A ladder of bounds on the lowest ¹Σg⁺, ³Σu⁺ and ¹Σu⁺ levels of B₂⁸⁺ at R = 1.25 bohr

Two electrons move in the continuum around fixed nuclei: B(1) and B(2) are a distance R apart, where R = 1.25. In atomic units Ĥ = h₁ + h₂ + 1/r₁₂, with h = −∇²/2 − 5/r_B(1) − 5/r_B(2). Energies omit the nuclear repulsion, 25/1.25 = 20. The point group is D∞h, of whose rotations about the z axis only multiples of 45° are used to sort the states. In each of the sectors ¹Σg⁺ (totally symmetric), ³Σu⁺ (transforming like z) and ¹Σu⁺, the levels are E₀ ≤ E₁ ≤ …, with each multiplet counted once. Enclose E₀.

Bounds are rounded outwards (lower ones and ρ down, upper ones up). Percentage gaps come from the printed numbers.

The simplest bound unites the centres. With the hydrogen-like g_A = −∇²/2 − 10/r_A, h = (1/2)g_B(1) + (1/2)g_B(2), so dropping the repulsion and filling each g's shells gives at least −100 for singlets (1s²) and −62.5 for triplets (1s 2s). The states of h below −2.53 are counted by the eigenvalues above 1 of its Birman–Schwinger kernel. Expanding that in 1300 Sturmians, with a bound on the rest, shows that eigenvalue number 28 is at most 0.972, so there are only 27: 5×σg + 4×σu + 3×πu + 2×πg + 2×δg + δu + φu. Gaussian orbitals |i⟩ approximate those, and πu + 2×σg + 2×σu + πg more allow for correlation. Bounds on their residuals prove h ≥ Σ eᵢ|i⟩⟨i| − 2.53(1 − P), where P projects on all 35. These are the main ones used below, with their radius about the centre of charge and their e:

orbital | √⟨r²⟩ | e
1σg | 0.683 | −16.753
1σu | 0.707 | −16.319
2σg | 0.765 | −7.808
3σg | 1.4 | −6.093
2σu | 1.5 | −5.636

¹Σg⁺ has 7·8/2 (σg⊗σg) + 6·7/2 (σu⊗σu) + 4·5/2 (πu⊗πu) + 3·4/2 (πg⊗πg) + 2·3/2 (δg⊗δg) + 1·2/2 (δu⊗δu) + 1·2/2 (φu⊗φu) = 70 configurations. ³Σu⁺ has 7·6 (σg⊗σu) + 4·3 (πu⊗πg) + 2·1 (δg⊗δu) = 56 configurations. ¹Σu⁺ has 7·6 (σg⊗σu) + 4·3 (πu⊗πg) + 2·1 (δg⊗δu) = 56 configurations. Without repulsion a configuration has its bare energy, the sum of its e. A state with an electron outside P is only known to lie above −16.753 − 2.53 = −19.283, a ceiling on every bound from these orbitals. Bazley's projection restores part of the repulsion: by Cauchy–Schwarz, 1/r₁₂ is at least the operator that is (Q r₁₂ Q)⁻¹ on a set Q of configurations and 0 elsewhere, so that replacement lowers every level.

Alone in Q, a configuration is lifted by 1/⟨r₁₂⟩, which is less than its true ⟨1/r₁₂⟩, while the others stay at their bare energies. The lowest few are:

sector | configuration | bare | ⟨r₁₂⟩ | bare + 1/⟨r₁₂⟩ | ⟨1/r₁₂⟩
¹Σg⁺ | (1σg)² | −16.753 − 16.753 = −33.506 | 0.8450 | −32.32 | 1.94
¹Σg⁺ | (1σu)² | −16.319 − 16.319 = −32.638 | 0.8642 | −31.48 | 2.02
¹Σg⁺ | 1σg 2σg | −16.753 − 7.808 = −24.561 | 0.9196 | −23.47 | 1.54
¹Σg⁺ | 1σg 3σg | −16.753 − 6.093 = −22.846 | 1.401 | −22.13 | 0.979
³Σu⁺ | 1σg 1σu | −16.753 − 16.319 = −33.072 | 1.271 | −32.29 | 0.831
³Σu⁺ | 1σu 2σg | −16.319 − 7.808 = −24.127 | 1.002 | −23.13 | 1.20
³Σu⁺ | 1σu 3σg | −16.319 − 6.093 = −22.412 | 1.426 | −21.71 | 0.869
³Σu⁺ | 1σg 2σu | −16.753 − 5.636 = −22.389 | 1.496 | −21.72 | 0.836
¹Σu⁺ | 1σg 1σu | −16.753 − 16.319 = −33.072 | 0.4393 | −30.80 | 3.11
¹Σu⁺ | 1σu 2σg | −16.319 − 7.808 = −24.127 | 0.9113 | −23.03 | 1.50
¹Σu⁺ | 1σu 3σg | −16.319 − 6.093 = −22.412 | 1.411 | −21.70 | 0.966
¹Σu⁺ | 1σg 2σu | −16.753 − 5.636 = −22.389 | 1.483 | −21.71 | 0.956

With Q made of all configurations of the lowest orbitals (15 s in all), each sector's first two levels are bounded as follows:

orbitals | size of Q in ¹Σg⁺ | E₀ ≥ | E₁ ≥ | size of Q in ³Σu⁺ | E₀ ≥ | E₁ ≥ | size of Q in ¹Σu⁺ | E₀ ≥ | E₁ ≥
1 | 1 | −32.638 | −32.323 | 0 | −33.072 | −24.127 | 0 | −33.072 | −24.127
2 | 2 | −32.394 | −30.684 | 1 | −32.286 | −24.127 | 1 | −30.796 | −24.127
3 | 4 | −32.389 | −30.618 | 2 | −32.272 | −23.108 | 2 | −30.743 | −22.991
5 | 5 | −32.387 | −30.614 | 2 | −32.272 | −23.108 | 2 | −30.743 | −22.991
8 | 9 | −32.375 | −30.599 | 4 | −32.265 | −23.105 | 4 | −30.722 | −22.989
12 | 16 | −32.375 | −30.553 | 9 | −32.262 | −23.080 | 9 | −30.677 | −22.958
18 | 29 | −32.371 | −30.546 | 18 | −32.260 | −23.060 | 18 | −30.668 | −22.932
27 | 39 | −32.370 | −30.536 | 28 | −32.259 | −23.057 | 28 | −30.657 | −22.930
31 | 54 | −32.361 | −30.457 | 40 | −32.254 | −23.002 | 40 | −30.582 | −22.824
35 | 70 | −32.349 | −30.293 | 56 | −32.248 | −22.990 | 56 | −30.403 | −22.800

For a normalized ψ of K symmetrized correlated Gaussians, λ = ⟨Ĥ⟩ is an upper bound and r = (Ĥ − λ)ψ is the residual. If λ < ρ ≤ E₁, then (Ĥ − E₀)(Ĥ − ρ) ≥ 0, which gives Temple's E₀ ≥ λ − ‖r‖²/(ρ − λ). Even with half its kinetic energy, h is certified to stay above −33. So with T the electrons' kinetic energy and any s > 0, Ĥ + c ≥ (T + s)/2 for c = 66 + s/2. Dividing the product by Ĥ + c discounts the residual's short wavelengths, and gives the weighted bound E₀ ≥ λ − μ(ρ + c)/(ρ − λ) for a certified μ ≥ 2⟨r|(T + s)⁻¹|r⟩. Both norms are rounded up far enough to cover the rounding of λ.

¹Σg⁺ has ρ = −30.3, s = 20 and c = 76:

K | λ | ‖r‖² | μ | Temple's bound | weighted bound | seconds
2 | −31.713 | 336 | 1.19 | −269.6 | −70.201 | 0.07
4 | −32.144 | 226 | 0.300 | −154.8 | −39.579 | 0.1
8 | −32.289 | 118 | 0.0838 | −91.7 | −34.215 | 0.3
16 | −32.322 | 58.5 | 0.0105 | −61.3 | −32.560 | 0.7
32 | −32.3260 | 22.1 | 0.000927 | −43.3 | −32.3470 | 1.9
64 | −32.32638 | 6.53 | 5.22×10⁻⁵ | −35.55 | −32.32756 | 4.8
128 | −32.326404 | 3.68 | 4.49×10⁻⁶ | −34.15 | −32.326506 | 14

In the last row ρ − λ = 2.026404, so the weighted bound subtracts 4.49×10⁻⁶·45.7/2.026404 ≤ 0.000102.

³Σu⁺ has ρ = −22.99, s = 20 and c = 76:

K | λ | ‖r‖² | μ | Temple's bound | weighted bound | seconds
2 | −31.697 | 336 | 1.16 | −70.3 | −38.760 | 0.06
4 | −32.110 | 225 | 0.277 | −56.8 | −33.721 | 0.1
8 | −32.222 | 97.0 | 0.0264 | −42.8 | −32.374 | 0.3
16 | −32.2337 | 32.9 | 0.00241 | −35.80 | −32.2476 | 0.7
32 | −32.23465 | 12.6 | 0.000205 | −33.60 | −32.23583 | 1.6
64 | −32.2347259 | 5.23 | 1.26×10⁻⁵ | −32.801 | −32.2347982 | 4.1
128 | −32.23472996 | 2.79 | 1.51×10⁻⁶ | −32.537 | −32.23473862 | 12

In the last row ρ − λ = 9.24472996, so the weighted bound subtracts 1.51×10⁻⁶·53.01/9.24472996 ≤ 0.00000866.

¹Σu⁺ has ρ = −22.8, s = 20 and c = 76:

K | λ | ‖r‖² | μ | Temple's bound | weighted bound | seconds
2 | −29.574 | 297 | 1.10 | −73.5 | −38.213 | 0.07
4 | −29.979 | 186 | 0.263 | −55.9 | −31.928 | 0.1
8 | −30.079 | 104 | 0.0587 | −44.4 | −30.509 | 0.3
16 | −30.1028 | 46.1 | 0.00757 | −36.42 | −30.1580 | 0.6
32 | −30.10580 | 20.1 | 0.000769 | −32.86 | −30.11140 | 1.4
64 | −30.106086 | 5.62 | 4.85×10⁻⁵ | −30.876 | −30.106440 | 3.9
128 | −30.1061028 | 2.98 | 4.08×10⁻⁶ | −30.514 | −30.1061326 | 13

In the last row ρ − λ = 7.3061028, so the weighted bound subtracts 4.08×10⁻⁶·53.2/7.3061028 ≤ 0.0000298.

Here are the lower bounds together. In brackets is each one's gap to the best upper bound, relative to the ionization energy (the ion's ground energy, from a separate trial function, less this level's upper bound: −16.748 + 32.326 = 15.578 for ¹Σg⁺, −16.748 + 32.234 = 15.486 for ³Σu⁺, −16.748 + 30.106 = 13.358 for ¹Σu⁺).

method | ¹Σg⁺ | ³Σu⁺ | ¹Σu⁺
united centres | −100 (434%) | −62.5 (195%) | −100 (523%)
bare | −33.506 (7.6%) | −33.072 (5.4%) | −33.072 (22%)
Bazley, one configuration | −32.638 (2.0%) | −32.286 (0.33%) | −30.796 (5.2%)
Bazley, 35 orbitals | −32.349 (0.15%) | −32.248 (0.086%) | −30.403 (2.2%)
Temple | −34.15 (12%) | −32.537 (2.0%) | −30.514 (3.1%)
weighted | −32.326506 (0.00065%) | −32.23473862 (0.000056%) | −30.1061326 (0.00022%)
E₀ ∈ | [−32.326506, −32.326404] | [−32.23473862, −32.23472996] | [−30.1061326, −30.1061028]

³Σu⁺ − ¹Σg⁺ is in [0.09166538, 0.09177604], and the first row whose bound on ³Σu⁺ proves that order is "Bazley, one configuration". ¹Σu⁺ − ¹Σg⁺ is in [2.2202714, 2.2204032], and the first row whose bound on ¹Σu⁺ proves that order is "Bazley, one configuration". Adding 20 for the centres puts ¹Σg⁺ above −12.327, at least 12.673 above separated ground-state B⁴⁺ + B⁴⁺ (−25/2 − 25/2 = −25). Adding 20 for the centres puts ³Σu⁺ above −12.235, at least 12.765 above separated ground-state B⁴⁺ + B⁴⁺. The lowest triplet is ³Σu⁺, as the same methods give ³Σg⁺ ≥ −23.411, ³Πu ≥ −23.070, ³Πg ≥ −22.643 and at least −20.429 in every other sector. The last trial functions have these means, which are not bounds (Σ runs over the electrons, and equivalent centres are averaged):

state | kinetic energy | r₁₂ | 1/r₁₂ | Σ1/r_B(1)
¹Σg⁺ | 24.194 | 1.24 | 0.901 | 5.742
³Σu⁺ | 25.005 | 1.28 | 0.823 | 5.806
¹Σu⁺ | 22.036 | 0.485 | 2.800 | 5.494